Effective mass along ∇y from the ground state's density, in an orthorhombic lattice with space group Pmc2₁

In the infinite continuum, H = −∇² + (∇²√ρ)/√ρ has ground state √ρ, where

ρ = 1 − 0.3 C₁ + 0.2 C₂ + 0.4 C₃ + 0.4 C₄
C₁ = cos y
C₂ = cos x
C₃ = sin y sin z
C₄ = cos x sin y cos z

The coordinates are the phases of the reciprocal basis vectors, in which ∇² = ∂x² + 0.75∂y² + 1.25∂z². For small k along ∇y the lowest band is φ|k|². Bound φ = m/m*, which is also a mean-field condensate's superfluid fraction at this density.

Bounds are rounded outwards (lower ones down, upper ones up). Percentages come from the printed numbers.

For periodic u, the state √ρ exp(iκ(y + u)) has energy κ²J, where J = ⟨ρ|∇(y + u)|²⟩ is a mean over the cell. The best u is exact to order κ², so φ = min J/0.75. Subdividing the cell proves 0.15 ≤ ρ ≤ 1.85, so φ ≥ 0.15. By Cauchy–Schwarz, any conserved current also gives a lower bound. A uniform one gives φ ≥ 1/⟨1/ρ⟩ ≥ 0.84, and straight streamlines (Leggett) the mean of each line's harmonic mean, φ ≥ 0.88. At fixed y, ρ averages to 1 − 0.3 cos y, so the best u(y) gives the harmonic mean of that, φ ≤ 0.954.

Any u has a residual r = ∇·ρ∇(y + u), and correcting it would lower J by exactly ⟨r (−∇·ρ∇)⁻¹ r⟩. Replacing ρ there by its extremes puts the minimum between J − R/0.15 and J − R/1.85, where R = ⟨r (−∇²)⁻¹ r⟩. These 16 waves are needed, with −∇²f = tf:

wave | t | mean square
f₁ = sin y | 0.75 | 1/2
f₂ = cos y sin z | 2 | 1/4
f₃ = cos x cos y cos z | 3 | 1/8
f₄ = sin z | 1.25 | 1/2
f₅ = cos x sin y | 1.75 | 1/4
f₆ = cos y cos z | 2 | 1/4
f₇ = cos x cos z | 2.25 | 1/4
f₈ = cos x cos y sin z | 3 | 1/8
f₉ = sin 2y | 3 | 1/2
f₁₀ = cos 2y sin z | 4.25 | 1/4
f₁₁ = cos x cos 2y cos z | 5.25 | 1/8
f₁₂ = cos 2x cos y cos z | 6 | 1/8
f₁₃ = cos 2x sin 2y | 7 | 1/4
f₁₄ = sin 2y cos 2z | 8 | 1/4
f₁₅ = cos x sin 2y sin 2z | 9 | 1/8
f₁₆ = cos 2x sin 2y cos 2z | 12 | 1/8

∇y·∇C₁ = −0.75 f₁, ∇y·∇C₂ = 0, ∇y·∇C₃ = 0.75 f₂ and ∇y·∇C₄ = 0.75 f₃. So u = 0 has r = 0.225 f₁ + 0.3 f₂ + 0.3 f₃ and R = 0.225²×(1/2)/0.75 + 0.3²×(1/4)/2 + 0.3²×(1/8)/3 ≈ 0.04875, giving 0.566 ≤ φ ≤ 0.965, which gains nothing from below. Next vary u in f₁, f₂ and f₃.

−∇·(C₁∇f₁) = (3/4) f₉
−∇·(C₂∇f₁) = (3/4) f₅
−∇·(C₃∇f₁) = −(3/4) f₁₀
−∇·(C₄∇f₁) = −(3/4) f₁₁
−∇·(C₁∇f₂) = (5/8) f₄ + (11/8) f₁₀
−∇·(C₂∇f₂) = 2 f₈
−∇·(C₃∇f₂) = (3/8) f₉ − f₁₄
−∇·(C₄∇f₂) = f₁₅
−∇·(C₁∇f₃) = (9/8) f₇ + (15/8) f₁₁
−∇·(C₂∇f₃) = f₆ + 2 f₁₂
−∇·(C₃∇f₃) = (5/4) f₁₅
−∇·(C₄∇f₃) = (3/16) f₉ + (7/16) f₁₃ + (1/2) f₁₄ + (3/4) f₁₆

With coefficients c₁, c₂ and c₃, J = 0.75 − 0.225 c₁ − 0.15 c₂ − 0.075 c₃ + 0.375 c₁² + 0.5 c₂² + 0.375 c₃². Near its minimum, u = 0.3 f₁ + 0.15 f₂ + 0.1 f₃ has J ≈ 0.7013 and
r = 0.028125 f₄ − 0.045 f₅ − 0.02 f₆ + 0.03375 f₇ − 0.06 f₈ + 0.0375 f₉ + 0.151875 f₁₀ + 0.14625 f₁₁ − 0.04 f₁₂ − 0.0175 f₁₃ + 0.04 f₁₄ − 0.11 f₁₅ − 0.03 f₁₆.
Then R ≈ 0.00330 (its largest parts being 41% from f₁₀, 15% from f₁₁ and 9.6% from f₄), so 0.905 ≤ φ ≤ 0.933. The best u has the symmetry of ∇y·∇ρ, and all such waves up to a cutoff give:

symmetrized waves in u | J/0.75 ≤ | φ ≥ | φ ≤ | width/(1 − φ) | time
11 with t ≤ 3 | 0.934 | 0.912 | 0.932 | 28% | 0.6 ms
26 with t ≤ 6.75 | 0.9305 | 0.9264 | 0.9301 | 5.3% | 1 ms
58 with t ≤ 12 | 0.92981 | 0.92901 | 0.92974 | 1.0% | 1 ms
130 with t ≤ 21.75 | 0.929654 | 0.929597 | 0.929649 | 0.074% | 2 ms
286 with t ≤ 38 | 0.9296403 | 0.9296366 | 0.9296400 | 0.0048% | 5 ms
545 with t ≤ 59.25 | 0.92963933 | 0.92963909 | 0.92963931 | 0.00031% | 14 ms

So 1.07568600 ≤ m*/m ≤ 1.07568627. Second order in ρ − 1 gives 1 − 0.04875/0.75, which is provably too high, by about 7.6% of 1 − φ. Along ∇x, φ lies in [0.9710, 0.9711], so that direction is lighter. Along ∇z, φ lies in [0.9635, 0.9636], so that direction is lighter.

Changing the modulation gives:

ρ | second order | certified φ
1 − 0.15 C₁ + 0.1 C₂ + 0.2 C₃ + 0.2 C₄ | 0.9838 | [0.9834, 0.9835]
1 + 0.2 C₂ + 0.4 C₃ + 0.4 C₄ | 0.9800 | [0.9790, 0.9791]
1 − 0.3 C₁ + 0.4 C₃ + 0.4 C₄ | 0.9350 | [0.9308, 0.9309]
1 − 0.3 C₁ + 0.2 C₂ + 0.4 C₄ | 0.9500 | [0.9474, 0.9475]
1 − 0.3 C₁ + 0.2 C₂ + 0.4 C₃ | 0.9400 | [0.9360, 0.9361]